Five strictly correlated electrons in a row of two model atoms

On a continuous line, the density ρ is a sum of normalized peaks, with weights 2.75 for exp(−2|x|) and 2.25 for exp(−|x − 3|). Pairs at distance d repel with w = 1/d. V is the least mean repulsion of any plan, a joint distribution of the five positions with density ρ.

Bounds on the repulsion are rounded outwards (lower ones down, upper ones up), but the terms of a sum to the nearest. Gaps come from the printed numbers.

Let N(x) be the mean number to the left of x. For falling, convex w, Seidl's plan is optimal (Colombo, De Pascale and Di Marino): draw t uniformly from (0, 1), and put the electrons where N(x) = t, t + 1, t + 2, t + 3 and t + 4. It keeps the count in every interval as steady as whole numbers allow. Here the electrons' territories meet at x = −0.18, 0.26, 1.67 and 3.12.

To bound its energy, cut t into K equal slices. Since w is convex, a pair's mean repulsion in a slice is at least w at its mean distance (Jensen), and at most the chord of w there, drawn across all distances that the positions' ranges allow (w at the least, if they are unbounded). For K = 5, with the chords from unrounded positions:
t | ranges of the positions | mean positions | repulsion ≥ | ≤
0 to 0.2 | −∞ to −1.02, −0.18 to −0.09, 0.26 to 0.39, 1.67 to 2.13, 3.12 to 3.34 | −1.568, −0.135, 0.320, 1.909, 3.228 | 0.6978 + 0.5297 + 0.2876 + 0.2085 + 2.1978 + 0.4892 + 0.2974 + 0.6293 + 0.3439 + 0.7582 ≥ 6.43 | 7.54
0.2 to 0.4 | −1.02 to −0.66, −0.09 to −0.01, 0.39 to 0.56, 2.13 to 2.47, 3.34 to 3.63 | −0.8150, −0.0495, 0.4700, 2.3047, 3.4798 | 1.306 + 0.778 + 0.321 + 0.233 + 1.925 + 0.425 + 0.283 + 0.545 + 0.332 + 0.851 ≥ 6.99 | 7.35
0.4 to 0.6 | −0.66 to −0.45, −0.01 to 0.06, 0.56 to 0.80, 2.47 to 2.73, 3.63 to 4.04 | −0.543, 0.026, 0.675, 2.602, 3.819 | 1.757 + 0.821 + 0.318 + 0.229 + 1.541 + 0.388 + 0.264 + 0.519 + 0.318 + 0.822 ≥ 6.97 | 7.30
0.6 to 0.8 | −0.45 to −0.30, 0.06 to 0.15, 0.80 to 1.17, 2.73 to 2.93, 4.04 to 4.73 | −0.368, 0.107, 0.976, 2.834, 4.342 | 2.105 + 0.744 + 0.312 + 0.212 + 1.151 + 0.367 + 0.236 + 0.538 + 0.297 + 0.663 ≥ 6.62 | 6.97
0.8 to 1 | −0.30 to −0.18, 0.15 to 0.26, 1.17 to 1.67, 2.93 to 3.12, 4.73 to ∞ | −0.24, 0.20, 1.42, 3.03, 5.73 | 2.273 + 0.602 + 0.306 + 0.168 + 0.820 + 0.353 + 0.181 + 0.621 + 0.232 + 0.370 ≥ 5.92 | 6.61

Averaging over the slices, with the last upper bound standing for V in gap/V:
K | V ≥ | V ≤ | gap/V | time
1 | 6.03 | no bound | – | 0.01 s
2 | 6.42 | 10.14 | 56% | 0.01 s
5 | 6.586 | 7.154 | 8.6% | 0.02 s
20 | 6.637 | 6.686 | 0.74% | 0.09 s
100 | 6.6421 | 6.6462 | 0.062% | 0.4 s
500 | 6.64258 | 6.64303 | 0.0068% | 2 s

The dual certificate is the Kantorovich potential u, whose slope at x is the leftward force from the other electrons when one is at x. With u(−∞) = 0, uncertified and from unrounded positions:
x | ρ | N(x) | the others | u′ | u
−2 | 0.058 | 0.033 | −0.2, 0.3, 1.8, 3.2 | 0.60 | 1.46
−1 | 0.39 | 0.207 | −0.1, 0.4, 2.1, 3.4 | 1.87 | 2.52
0 | 2.8 | 1.431 | −0.6, 0.6, 2.5, 3.7 | 0.45 | 6.21
1 | 0.52 | 2.716 | −0.4, 0.1, 2.9, 4.4 | −1.44 | 3.17
2 | 0.46 | 3.139 | −1.2, −0.1, 0.3, 3.3 | −0.06 | 2.59
3 | 1.1 | 3.872 | −0.3, 0.2, 1.3, 5.2 | −0.37 | 2.64
4 | 0.41 | 4.586 | −0.5, 0.1, 0.8, 2.7 | −0.81 | 1.78
5 | 0.15 | 4.848 | −0.3, 0.2, 1.3, 3.0 | −0.40 | 1.21
6 | 0.056 | 4.944 | −0.2, 0.2, 1.5, 3.1 | −0.22 | 0.91
7 | 0.021 | 4.979 | −0.2, 0.2, 1.6, 3.1 | −0.14 | 0.73

Moving the peaks, with their shapes fixed (K = 200):
centres | V ≥ | V ≤
0, 1.5 | 9.1649 | 9.1666
0, 2.25 | 7.6178 | 7.6195
0, 4.5 | 5.6345 | 5.6359
0, 6 | 5.1797 | 5.1810